21 free fermions in a floor plan of twelve rectangles

· A · · ·
B C D E ·
F G H I J
· K L · ·

The lettered columns are 1, 1, 2, 2 and 2 wide, and the rows, from the top, 3, 2, 3 and 3 high. Spinless fermions fill the lowest 21 levels λₙ of the continuum −∇² in their union, which has hard walls. Bound each level and the total energy. Which particle numbers close a shell?

Bounds, including those on the gaps between levels, are rounded outwards (lower ones down, upper ones up). Gaps and percentages come from the printed bounds.

With area 48, the Li–Yau bound on the sum is 2π×21²/48 ≥ 57.72. Cutting the region into rectangles, and freeing each side that isn't entirely wall, lowers every level. A rectangle's levels are π² times the sum of (half-waves/length)² along x and y:

piece | size | hard on | levels/π²
A | 1×3 | left, right, top | too high: 1 + (1/6)² = 37/36
BCDFGH | 4×5 | left | (1/8)² + 0 = 1/64; (1/8)² + (1/5)² = 89/1600; (3/8)² + 0 = 9/64; (1/8)² + (2/5)² = 281/1600; (3/8)² + (1/5)² = 289/1600; (3/8)² + (2/5)² = 481/1600; (1/8)² + (3/5)² = 601/1600; (5/8)² + 0 = 25/64; (5/8)² + (1/5)² = 689/1600; (3/8)² + (3/5)² = 801/1600; (5/8)² + (2/5)² = 881/1600; too high: (1/8)² + (4/5)² = 1049/1600
E | 2×2 | right, top | (1/4)² + (1/4)² = 1/8; (1/4)² + (3/4)² = 5/8; (3/4)² + (1/4)² = 5/8; too high: (3/4)² + (3/4)² = 9/8
IJ | 4×3 | right, bottom | (1/8)² + (1/6)² = 25/576; (3/8)² + (1/6)² = 97/576; (1/8)² + (1/2)² = 17/64; (3/8)² + (1/2)² = 25/64; (5/8)² + (1/6)² = 241/576; too high: (5/8)² + (1/2)² = 41/64
KL | 3×3 | left, right, bottom | (1/3)² + (1/6)² = 5/36; (1/3)² + (1/2)² = 13/36; (2/3)² + (1/6)² = 17/36; too high: (2/3)² + (1/2)² = 25/36

Hard partitions raise every level:

piece | size | levels/π²
A | 1×3 | too high: 1 + (1/3)² = 10/9
BCDEFGHI | 6×5 | (1/6)² + (1/5)² = 61/900; (1/3)² + (1/5)² = 34/225; (1/6)² + (2/5)² = 169/900; (1/3)² + (2/5)² = 61/225; (1/2)² + (1/5)² = 29/100; (1/6)² + (3/5)² = 349/900; (1/2)² + (2/5)² = 41/100; (1/3)² + (3/5)² = 106/225; (2/3)² + (1/5)² = 109/225; (2/3)² + (2/5)² = 136/225; (1/2)² + (3/5)² = 61/100; (1/6)² + (4/5)² = 601/900; (5/6)² + (1/5)² = 661/900; (1/3)² + (4/5)² = 169/225; (2/3)² + (3/5)² = 181/225; (5/6)² + (2/5)² = 769/900; too high: (1/2)² + (4/5)² = 89/100
J | 2×3 | (1/2)² + (1/3)² = 13/36; (1/2)² + (2/3)² = 25/36; too high: 1 + (1/3)² = 10/9
KL | 3×3 | (1/3)² + (1/3)² = 2/9; (1/3)² + (2/3)² = 5/9; (2/3)² + (1/3)² = 5/9; too high: (2/3)² + (2/3)² = 8/9

Crouzeix–Raviart levels μₙ on triangles of diameter at most h give 1/λₙ ≤ 1/μₙ + (0.1893h)² (Liu). This proves λ₂₄ ≥ 8.44, which lets the Lehmann–Goerisch method turn 23 piecewise polynomial Ritz functions into lower bounds. Level by level, there are four lower bounds and two upper ones:

n | ≥ cut | ≥ enclosing 8×11 box | ≥ Liu | ≥ Lehmann | ≤ Ritz | ≤ partitioned
1 | 0.154 | 0.235 | 0.552 | 0.55601 | 0.55603 | 0.669
2 | 0.428 | 0.480 | 1.200 | 1.20906 | 1.20908 | 1.492
3 | 0.548 | 0.698 | 1.346 | 1.35674 | 1.35676 | 1.854
4 | 1.233 | 0.888 | 1.889 | 1.89802 | 1.89803 | 2.194
5 | 1.370 | 0.943 | 2.041 | 2.05445 | 2.05447 | 2.676
6 | 1.387 | 1.350 | 2.529 | 2.55545 | 2.55547 | 2.863
7 | 1.662 | 1.459 | 2.936 | 2.95923 | 2.95925 | 3.565
8 | 1.733 | 1.469 | 3.079 | 3.11401 | 3.11403 | 3.828
9 | 1.782 | 1.714 | 3.791 | 3.83345 | 3.83347 | 4.047
10 | 2.621 | 1.921 | 4.017 | 4.07367 | 4.07371 | 4.650
11 | 2.967 | 2.122 | 4.350 | 4.41434 | 4.41438 | 4.782
12 | 3.564 | 2.193 | 4.467 | 4.52755 | 4.52758 | 5.484
13 | 3.707 | 2.548 | 4.824 | 4.89341 | 4.89347 | 5.484
14 | 3.855 | 2.656 | 5.222 | 5.29795 | 5.29803 | 5.966
15 | 3.855 | 2.692 | 5.564 | 5.64422 | 5.64430 | 6.021
16 | 4.129 | 2.793 | 5.887 | 5.98227 | 5.98261 | 6.591
17 | 4.250 | 3.090 | 6.066 | 6.17523 | 6.17564 | 6.854
18 | 4.660 | 3.201 | 6.227 | 6.34047 | 6.34064 | 7.249
19 | 4.940 | 3.427 | 6.601 | 6.72886 | 6.72953 | 7.414
20 | 5.434 | 3.553 | 7.319 | 7.45967 | 7.46132 | 7.940
21 | 6.168 | 3.772 | 7.397 | 7.54016 | 7.54196 | 8.434

Below, bracketing sums the cut and partitioned columns, and the finer Liu row and the last row sum theirs. The other rows are separate runs. Rows with a polynomial degree use Lehmann–Goerisch and Ritz, on meshes that are plain or graded towards the re-entrant corners. Liu's totals are compared with the last upper bound.

method | size | total ≥ | total ≤ | gap/upper | time
bracketing | 5 and 4 pieces | 60 | 101 | 41% | –
Liu, h = 0.90 | 472 edges | 72.37 | – | 18% | 80 ms
Liu, h = 0.23 | 7936 edges | 87.30 | – | 1.5% | 1.6 s
degree 2 | 137 functions | no bound, as Ritz value 23 is 9.321 | 95.08 | – | 10 ms
degree 3 | 331 functions | 84.2 | 89.3 | 5.7% | 50 ms
degree 3, graded | 877 functions | 86.2 | 89.1 | 3.3% | 0.1 s
degree 5, graded | 4071 functions | 88.6142 | 88.6198 | 0.0063% | 0.5 s

With λ₂₂ ≥ 7.76919, the lower bounds' mean spacing is 0.343. The widest proved gaps follow 19 particles (at least 0.730, or 2.1 spacings), eight particles (at least 0.719, or 2.1 spacings) and one particle (at least 0.653, or 1.9 spacings). Even the narrowest, after 20 particles, is at least 0.078, so all 21 levels are simple.